Weighted clusters for the mixed-spin (1/2, 1) XY model on the dice lattice, Δ = 0

Spins 1/2 (A sites) and 1 (B sites) sit on the infinite dice lattice (the dual of the tiling 3.6.3.6). Its 2D cell has three sites (A, B1, B2), and B1(1,0) is B1 shifted by (1,0) cells. Each cell's six bonds are equivalent, with J = 1: A–B1, A–B1(1,0), A–B1(0,1), A–B2, A–B2(−1,0), A–B2(0,−1).
H = Σ J (SˣᵢSˣⱼ + SʸᵢSʸⱼ + Δ SᶻᵢSᶻⱼ) counts each bond once, with Δ = 0 and ħ = 1. Bound the ground-state energy per site, e.

Bounds are rounded outwards (lower ones down, upper ones up), and the levels in the term-by-term sum down. Gaps and percentages come from the printed numbers.

Let t be the mean of ⟨SˣSˣ + SʸSʸ⟩ over the bonds and z that of ⟨SᶻSᶻ⟩ over the bonds. Then e = 2t. One bond splits by its total Sᶻ, with levels ±√0.5, 0. Term by term, e ≥ −2 × 0.7072 = −1.4144.

Any state bounds e from above. These repeat a unit along the given cell vectors, perhaps with commuting or disjoint gates on top, so that interval arithmetic can evaluate them on the infinite lattice.
optimized unit | repeated by | e ≤
three unentangled spins | (1,0) (0,1) | −1 + 10⁻⁶
three spins with 6 commuting gates exp(−iθSᶻSᶻ), one a bond, in local axes | (1,0) (0,1) | −1.0386
one 11-site and one 10-site cluster | (3,−4) (1,1) | −1.0269
one 11-site and one 1-site cluster joined by four 3-site gates | (2,−2) (1,1) | −1.0385

For Anderson's cluster bound, spread one cell's total couplings, 6 for t and 0 for z, over the matching terms in a cluster, to make an operator W. Averaged over its symmetry copies, ⟨W⟩ = 3e in the ground state, so e ≥ λ/3 for its lowest eigenvalue λ. The weights can be tuned, and other terms added with weights that cancel over equivalent places, since neither changes that average. These are six of 38 clusters tried with tuned weights, each the best trade-off of bound and simplicity in its size range, except V, picked as a weaker contrast:
I, A with two of its six neighbours: A, B2(−1,0), B2(0,−1)
II, A with four of its six neighbours: A, B2(−1,0), B2(0,−1), B1(1,0), B1(0,1)
III, A with five of its six neighbours: A, B1, B2(−1,0), B2(0,−1), B1(1,0), B1(0,1)
IV, A with its six neighbours: A, B1, B2, B1(1,0), B1(0,1), B2(−1,0), B2(0,−1)
V, a hexagon with three of its 13 neighbours: A, B1, A(−1,0), B1(−1,1), A(−1,1), B1(0,1), A(0,1), A(0,−1), A(−2,1)
VI, a bond with its seven neighbours and two further sites: A, B1, B2, B2(−1,0), B2(0,−1), A(−1,0), A(0,−1), B1(1,0), B1(0,1), A(1,0), A(0,1)

The table has certified lower bounds on e, with the number of free weights in brackets. The gap is from a row's best bound to the best trial state's energy, relative to that energy's magnitude, 1.0386.
cluster | sites | bonds | equal weights | tuned weights | added one- and two-site terms | added three-site terms | gap | seconds
I | 3 | 2 | −1.2248 | none free | none free | not run | 18% | <0.1
II | 5 | 4 | −1.1181 | none free | none free | none free | 7.7% | 0.2
III | 6 | 5 | −1.0955 | −1.0955 (4) | −1.0955 (15) | −1.0955 (52) | 5.5% | 0.5
IV | 7 | 6 | −1.0802 | none free | none free | none free | 4.0% | 0.2
V | 9 | 9 | −1.1813 | −1.1550 (2) | −1.1541 (4) | −1.1541 (6) | 11% | 0.9
VI | 11 | 14 | −1.1147 | −1.0723 (6) | −1.0709 (22) | not run | 3.1% | 11
On VI, tuned weights close 56% of the gap from −1.1147 and added one- and two-site terms 1.8%. The 7 sites of IV beat the 9 of V by 0.0739.

Number the sites of IV from 1 to 7. Equal weights put 1 for t on 1–2, 1–3, 1–4, 1–5, 1–6, 1–7; 0 for z on 1–2, 1–3, 1–4, 1–5, 1–6, 1–7. For total Sᶻ = 1/2, 3/2, 5/2, 7/2, 9/2, W's lowest levels are −3.2404, −3.1623, −3.0000, −2.7386, −2.3452, and no other sector goes below the least of them. Interval Cholesky factorization proves W ≥ −3.2404, so e ≥ −1.0802.

The best lower bound is the table's entry for VI with added one- and two-site terms, whose certificate isn't printed. So −1.0709 ≤ e ≤ −1.0386, which is 0.0386 to 0.0709 below the unentangled state's −1. Quantum Monte Carlo on 972 sites at temperature 1/20 gives an uncertified −1.0462 ± 0.0004, 76% of the way from the lower bound to the upper.
uncertified mean | optimum of cluster VI | best trial state | difference × coefficient in e
t | −0.5354 | −0.5193 | 0.0322
z | −0.0413 | −0.0378 | 0.0000
The last column adds up to 0.0322, which differs from cluster VI's gap of 0.0323 owing to rounding.

Reusing cluster IV, without added terms, at other values of Δ gives these bounds, beside its uncertified means:
Δ | e ≥ | t | z
−0.6 | −1.0313 | −0.54 | −0.04
−0.4 | −1.0474 | −0.54 | −0.04
−0.2 | −1.0636 | −0.54 | −0.04
0.2 | −1.0970 | −0.54 | −0.04
0.4 | −1.1140 | −0.54 | −0.04
0.8 | −1.1489 | −0.54 | −0.04
Used as a trial state at another Δ, the original ground state has energy e + (2z)(Δ), which can't be below that row's bound. Since e ≤ −1.0386, Δ = 0.8 gives z ≥ (−1.1489 + 1.0386)/1.6 ≥ −0.069 and Δ = −0.6 gives z ≤ (−1.0313 + 1.0386)/(−1.2) ≤ −0.006.